Bounds on the lowest ²E₁′ and ⁴A₂′ levels of H₆³⁺ (centred pentagon, R = 3 bohr)

Three electrons move in the continuum around fixed nuclei: H(2), H(3), H(4), H(5) and H(6) go round a regular pentagon, at a distance R from H(1) at its centre, where R = 3. In atomic units Ĥ = h₁ + h₂ + h₃ + 1/r₁₂ + 1/r₁₃ + 1/r₂₃, with h = −∇²/2 − 1/r_H(1) − 1/r_H(2) − 1/r_H(3) − 1/r_H(4) − 1/r_H(5) − 1/r_H(6). Energies omit the nuclear repulsion, 5·1/3 + 5·1/3.527 + 5·1/5.706 ≈ 3.961. The point group is D5h, with H(1) at (0, 0, 0) and H(2) at (3.00, 0, 0) and the others placed by symmetry. In each of the sectors ²E₁′ (transforming like x) and ⁴A₂′, the levels are E₀ ≤ E₁ ≤ …, with each multiplet counted once. Enclose E₀.

Bounds are rounded outwards (lower ones and ρ down, upper ones up). Percentage gaps come from the printed numbers.

The simplest bound unites the centres. With the hydrogen-like g_A = −∇²/2 − 6/r_A, h = (1/6)g_H(1) + (1/6)g_H(2) + (1/6)g_H(3) + (1/6)g_H(4) + (1/6)g_H(5) + (1/6)g_H(6), so dropping the repulsion and filling each g's shells gives at least −40.5 for doublets (1s² 2s) and −27 for quartets (1s 2s 2p). The states of h below −0.8 are counted by the eigenvalues above 1 of its Birman–Schwinger kernel. Expanding that in 1224 Sturmians, with a bound on the rest, shows that eigenvalue number 26 is at most 0.983, so there are only 25: 4×a₁′ + 4×e₁′ + 3×e₂′ + 3×a₂″ + e₁″ + e₂″. Gaussian orbitals |i⟩ approximate those, and e₁″ + e₁′ + e₂′ + a₁′ more allow for correlation. Bounds on their residuals prove h ≥ Σ eᵢ|i⟩⟨i| − 0.8(1 − P), where P projects on all 32. These are the main ones used below, with their radius about the centre of charge, their mean inverse distance from each kind of centre (which shows where they sit) and their e:

orbital | √⟨r²⟩ | ⟨1/r_H(1)⟩ | ⟨1/r_H(2)⟩ | e
1a₁′ | 1.77 | 0.96 | 0.35 | −2.1876
1e₁′ | 2.87 | 0.41 | 0.40 | −1.8301
2a₁′ | 2.96 | 0.63 | 0.39 | −1.6710
1e₂′ | 3.21 | 0.34 | 0.43 | −1.6209
1a₂″ | 2.7 | 0.46 | 0.29 | −1.4478
2e₁′ | 3.5 | 0.44 | 0.32 | −1.1485

Without repulsion a configuration has its bare energy, the sum of its e. Bazley's projection restores part of the repulsion: by Cauchy–Schwarz, 1/r₁₂ is at least the operator that is (Q r₁₂ Q)⁻¹ on a set Q of orbital pairs and 0 elsewhere. One use of it is to split Ĥ into pairs, as half the sum of hᵢ + hⱼ + 2/rᵢⱼ. Each term is then above −3.447 (³E₁′) as a triplet and −3.558 (¹A₁′) as a singlet. That gives (3/4)(−3.447 − 3.558) ≥ −5.254 for doublets, which have on average 3/2 pairs of each kind, and (3/2)(−3.447) ≥ −5.171 for quartets, whose three pairs are all triplets. With the three projected repulsions kept together, a state with an electron outside P is only known to lie above the other two electrons' bound plus that electron's −0.8. That is a ceiling on the bounds, at −3.905 − 0.8 = −4.705 for doublets and −3.717 − 0.8 = −4.517 for quartets. With all pairs in Q, the sectors with the lowest bounds are:

sector | lowest configuration | bare | configurations | E₀ ≥
²E₁′ | (1a₁′)² 1e₁′ | −2.1876 − 2.1876 − 1.8301 = −6.2053 | 1184 | −5.131
²E₂′ | (1a₁′)² 1e₂′ | −2.1876 − 2.1876 − 1.6209 = −5.9961 | 1178 | −4.986
²A₁′ | (1a₁′)² 2a₁′ | −2.1876 − 2.1876 − 1.6710 = −6.0462 | 636 | −4.950
²A₂′ | 1a₁′ (1e₁′)² | −2.1876 − 1.8301 − 1.8301 = −5.8478 | 551 | −4.860
²A₂″ | (1a₁′)² 1a₂″ | −2.1876 − 2.1876 − 1.4478 = −5.8230 | 544 | −4.726
⁴A₂′ | 1a₁′ (1e₁′)² | −2.1876 − 1.8301 − 1.8301 = −5.8478 | 279 | −4.993
⁴E₂′ | 1a₁′ 1e₁′ 1e₂′ | −2.1876 − 1.8301 − 1.6209 = −5.6386 | 518 | −4.830
⁴E₁′ | 1a₁′ 1e₁′ 2a₁′ | −2.1876 − 1.8301 − 1.6710 = −5.6887 | 520 | −4.824
⁴E₁″ | 1a₁′ 1e₁′ 1a₂″ | −2.1876 − 1.8301 − 1.4478 = −5.4655 | 473 | −4.576
⁴A₂″ | 1a₁′ 2a₁′ 1a₂″ | −2.1876 − 1.6710 − 1.4478 = −5.3064 | 235 | ceiling

The next bare energies in ²E₁′ are 1a₁′ 1e₁′ 2a₁′ at −5.6887, 1a₁′ 1e₁′ 1e₂′ at −5.6386 and (1a₁′)² 2e₁′ at −5.5237. The next bare energies in ⁴A₂′ are 1a₁′ (1e₂′)² at −5.4294, (1e₁′)² 2a₁′ at −5.3312 and 1a₁′ 1e₁′ 2e₁′ at −5.1662. With Q limited to pairs of the lowest orbitals (16 s in all), the ceiling and the first two levels' bounds are:

orbitals | ²E₁′ ceiling | E₀ ≥ | E₁ ≥ | ⁴A₂′ ceiling | E₀ ≥ | E₁ ≥
3 | −4.725 | −5.430 | −5.405 | −4.659 | −5.430 | −5.074
4 | −4.718 | −5.430 | −5.349 | −4.609 | −5.430 | −5.024
6 | −4.718 | −5.155 | −5.066 | −4.525 | −5.011 | −4.874
9 | −4.716 | −5.152 | −5.064 | −4.525 | −5.010 | −4.874
14 | −4.710 | −5.139 | −4.865 | −4.519 | −4.998 | −4.673
25 | −4.709 | −5.136 | −4.807 | −4.518 | −4.996 | −4.607
29 | −4.707 | −5.133 | −4.805 | −4.517 | −4.994 | −4.606
32 | −4.705 | −5.131 | −4.803 | −4.517 | −4.993 | −4.603

For a normalized ψ of K symmetrized correlated Gaussians, λ = ⟨Ĥ⟩ is an upper bound and r = (Ĥ − λ)ψ is the residual. If λ < ρ ≤ E₁, then (Ĥ − E₀)(Ĥ − ρ) ≥ 0, which gives Temple's E₀ ≥ λ − ‖r‖²/(ρ − λ). Even with half its kinetic energy, h is certified to stay above −3.1. So with T the electrons' kinetic energy and any s > 0, Ĥ + c ≥ (T + s)/2 for c = 9.3 + s/2. Dividing the product by Ĥ + c discounts the residual's short wavelengths, and gives the weighted bound E₀ ≥ λ − μ(ρ + c)/(ρ − λ) for a certified μ ≥ 2⟨r|(T + s)⁻¹|r⟩. Both norms are rounded up far enough to cover the rounding of λ.

²E₁′ has ρ = −4.803, s = 2 and c = 10.3:

K | λ | ‖r‖² | μ | Temple's bound | weighted bound | seconds
2 | −4.970 | 0.777 | 0.147 | −9.63 | −9.809 | 0.2
4 | −5.047 | 0.778 | 0.0905 | −8.24 | −7.086 | 0.6
8 | −5.077 | 0.526 | 0.0466 | −7.00 | −6.012 | 1.6
16 | −5.096 | 0.474 | 0.0242 | −6.72 | −5.551 | 5.0
32 | −5.106 | 0.345 | 0.0114 | −6.25 | −5.313 | 19
64 | −5.1111 | 0.194 | 0.00410 | −5.741 | −5.1843 | 68
128 | −5.1126 | 0.123 | 0.00132 | −5.510 | −5.1361 | 300

In the last row ρ − λ = 0.3096, so the weighted bound subtracts 0.00132·5.497/0.3096 ≤ 0.0235.

⁴A₂′ has ρ = −4.603, s = 2 and c = 10.3:

K | λ | ‖r‖² | μ | Temple's bound | weighted bound | seconds
1 | −4.833 | 0.814 | 0.169 | −8.38 | −9.020 | 0.1
2 | −4.898 | 0.745 | 0.0990 | −7.43 | −6.810 | 0.2
4 | −4.943 | 0.604 | 0.0521 | −6.72 | −5.816 | 0.6
8 | −4.968 | 0.459 | 0.0223 | −6.23 | −5.317 | 1.7
16 | −4.979 | 0.336 | 0.00932 | −5.873 | −5.121 | 5.1
32 | −4.9830 | 0.195 | 0.00314 | −5.497 | −5.0301 | 17
64 | −4.9842 | 0.110 | 0.000784 | −5.273 | −4.9960 | 73

In the last row ρ − λ = 0.3812, so the weighted bound subtracts 0.000784·5.697/0.3812 ≤ 0.0118.

Here are the lower bounds together. In brackets is each one's gap to the best upper bound, relative to the ionization energy (the ion's ground energy, from a separate trial function, less this level's upper bound: −3.893 + 5.112 = 1.219 for ²E₁′) and the mean electron repulsion (0.794 for ⁴A₂′).

method | ²E₁′ | ⁴A₂′
united centres | −40.5 (2903%) | −27 (2773%)
bare | −6.2053 (90%) | −5.8478 (109%)
pairs | −5.254 (12%) | −5.171 (24%)
Bazley, 32 orbitals | −5.131 (1.5%) | −4.993 (1.1%)
Temple | −5.510 (33%) | −5.273 (36%)
weighted | −5.1361 (1.9%) | −4.9960 (1.5%)
E₀ ∈ | [−5.131, −5.1126] | [−4.993, −4.9842]

⁴A₂′ − ²E₁′ is in [0.1196, 0.1468], and the first row whose bound on ⁴A₂′ proves that order is "Bazley, 32 orbitals". Adding at least 3.960 for the centres puts ²E₁′ above −1.171, at least 0.329 above separated ground-state H + H + H + H⁺ + H⁺ + H⁺ (−1/2 − 1/2 − 1/2 = −1.5). Adding at least 3.960 for the centres puts ⁴A₂′ above −1.033, at least 0.467 above separated ground-state H + H + H + H⁺ + H⁺ + H⁺. The lowest doublet is ²E₁′, as the same methods give ²E₂′ ≥ −4.986, ²A₁′ ≥ −4.950, ²A₂′ ≥ −4.860 and at least −4.726 in every other sector. The lowest quartet is ⁴A₂′, as the same methods give ⁴E₂′ ≥ −4.830, ⁴E₁′ ≥ −4.824, ⁴E₁″ ≥ −4.576 and at least −4.517 in every other sector. The last trial functions have these means, which are not bounds (Σ runs over the electrons or their pairs, and equivalent centres are averaged):

state | kinetic energy | r₁₂ | Σ1/rᵢⱼ | Σ1/r_H(1) | Σ1/r_H(2)
²E₁′ | 1.310 | 3.88 | 0.924 | 1.725 | 1.124
⁴A₂′ | 1.469 | 4.22 | 0.794 | 1.475 | 1.154